Local-energy lower bounds in the ¹S sector of charges −1, −1, +3 with masses 1, 1, 8

Particles 1, 2 and 3 have charges −1, −1, +3 and masses 1, 1, 8, and move in continuous space. The first two are identical, with spin ½. With ħ = 1,
H = p₁²/2 + p₂²/2 + p₃²/16 − 3/r₁ − 3/r₂ + 1/r₁₂,
where r₁ and r₂ are measured from particle 3 and p₃ = −p₁ − p₂.
The ¹S sector has L = 0, even parity and symmetry in the positions of 1 and 2. Its continuum starts at E∞ = −4, the 1s energy of the pair (1, 3), whose reduced mass is 8/9. Bound the bottom E₁ of its spectrum from below without knowing any higher level, with gaps relative to the binding energy B = E∞ − E₁.

Bounds and the final range are rounded outwards (lower ends down, upper ends up). Gaps come from the printed numbers.

Barta's inequality. Take φ = exp(−S), which needn't be normalizable. Writing ψ = φf gives ⟨H⟩ = ∫ |φ|² Σᵢ|∇ᵢf|²/(2mᵢ) + ⟨Hφ/φ⟩, so E₁ is at least the infimum of the local energy Hφ/φ = V + Σᵢ(ΔᵢS − |∇ᵢS|²)/(2mᵢ). The poles of the potential V cancel if S's slope in each distance is exactly that pair's reduced mass times its attraction, here (8/9) × 3 and −0.5 × 1. That gives S₀ = (8/3)r₁ + (8/3)r₂ − 0.5r₁₂ and, with θᵢ the angle at particle i,
Hφ/φ = −8.25 + (4/3) cos θ₁ + (4/3) cos θ₂ − (8/9) cos θ₃.
This is least on a straight line, since a stationary triangle would need all three cosines' coefficients to share a strict sign. With particle 1, 2 or 3 in the middle it is −329/36, −329/36 or −169/36, so E₁ ≥ −329/36. Dropping the repulsion and p₃² gives −9, which is better. From above, 145 Hylleraas terms give E₁ ≤ −6.45634, which sets the scale B ≈ 2.456.

Cubic corrections. Take S = S₀ + P/(ℓ² + r₁² + r₂²) with ℓ = 1, where the cubic P leaves those slopes unchanged wherever two particles meet. Hφ/φ is concave in P, so the best P solves a convex problem. Its terms were dropped one at a time, always the one least missed on a sample of triangles. The table admits them in the reverse order, and gives the best bound so far:
term added | E₁ ≥ | gap/B
r₁₂² | −329/36 | 1.1
(r₁³ + r₂³) | −8.01 | 0.63
(r₁ + r₂)(r₁r₂ − r₁₂²) | −7.53 | 0.44
[r₁r₂(r₁ + r₂ − r₁₂) + r₁₂(r₁² + r₂²)/2] | −7.51 | 0.43
r₁₂³ | −7.203 | 0.30
(r₁² + r₂²) | −7.144 | 0.28
With all the terms, ℓ = 0.3 gives −7.387, ℓ = 0.6 gives −7.228 and ℓ = 3 gives −7.371.

Certificates. Clearing denominators turns Hφ/φ − E into a polynomial of degree 11, and its Bernstein coefficients are checked to be nonnegative on boxes of size and shape that cover all triangles, however large. With P's coefficients rounded, which can cost a little,
P = 0.49r₁₂² − 0.85(r₁³ + r₂³) proves E₁ ≥ −8.01;
P = 0.41r₁₂² − 0.47(r₁³ + r₂³) − 0.11(r₁ + r₂)(r₁r₂ − r₁₂²) proves E₁ ≥ −7.54;
P = 0.21(r₁² + r₂²) + 0.32r₁₂² − 0.72(r₁³ + r₂³) − 0.22r₁₂³ − 0.38(r₁ + r₂)(r₁r₂ − r₁₂²) + 0.45[r₁r₂(r₁ + r₂ − r₁₂) + r₁₂(r₁² + r₂²)/2] proves E₁ ≥ −7.149. On a few triangles, the local energy of S₀ compares as follows with that for the last P, whose three parts use the unrounded slopes:
r₁, r₂, r₁₂ | Hφ/φ for S₀ | S's three slopes | V | terms linear in S | quadratic term | Hφ/φ
0.3, 0.6, 0.6 | −6.97 | 2.65, 2.40, −0.102 | −13.33 | 13.75 | −7.13 | −6.71
0.3, 0.6, 0.9 | −4.69 | 2.69, 2.44, −0.0329 | −13.89 | 14.09 | −6.42 | −6.22
0.3, 1.5, 1.2 | −9.14 | 2.71, 1.90, 0.0339 | −11.17 | 11.61 | −6.76 | −6.32
0.3, 1.5, 1.8 | −4.69 | 2.75, 1.91, 0.0389 | −11.44 | 11.71 | −5.84 | −5.57
0.6, 3, 3 | −6.90 | 2.76, 1.81, 0.0293 | −5.667 | 5.852 | −6.256 | −6.071
0.9, 1.2, 1.5 | −6.38 | 2.41, 2.10, 0.0813 | −5.17 | 4.48 | −6.01 | −6.70

What holds the cubic bound down at ℓ = 1. The dual optimum (uncertified) is a distribution over the triangles where Hφ/φ is least, here with r₁ ≤ r₂. Each row merges nearby triangles and shows the heaviest:
weight | r₁, r₂, r₁₂
54% | 0.67, 0.68, 1.13
21% | ≈ 0, 0.575, 0.575 (flat)
16% | infinitely large, as 0.40 : 1.00 : 0.60 (flat)
9% | 0.284, 0.390, 0.106 (flat)
< 1% | all others

Higher degrees. Take S = S₀ + P/(ℓ² + r₁² + r₂²)ⁿ, with P of degree 2n + 1 and ℓ from a coarse scan:
n | coefficients | ℓ | E₁ ≥ | gap/B | seconds
1 | 6 | 1 | −7.144 | 0.28 | 0.6
2 | 23 | 0.8 | −6.566 | 0.045 | 3
3 | 55 | 0.6 | −6.4788 | 0.0091 | 10
4 | 106 | 0.6 | −6.46093 | 0.0019 | 40
So −6.46093 ≤ E₁ ≤ −6.45634. The binding energy lies between 2.45634 and 2.46093.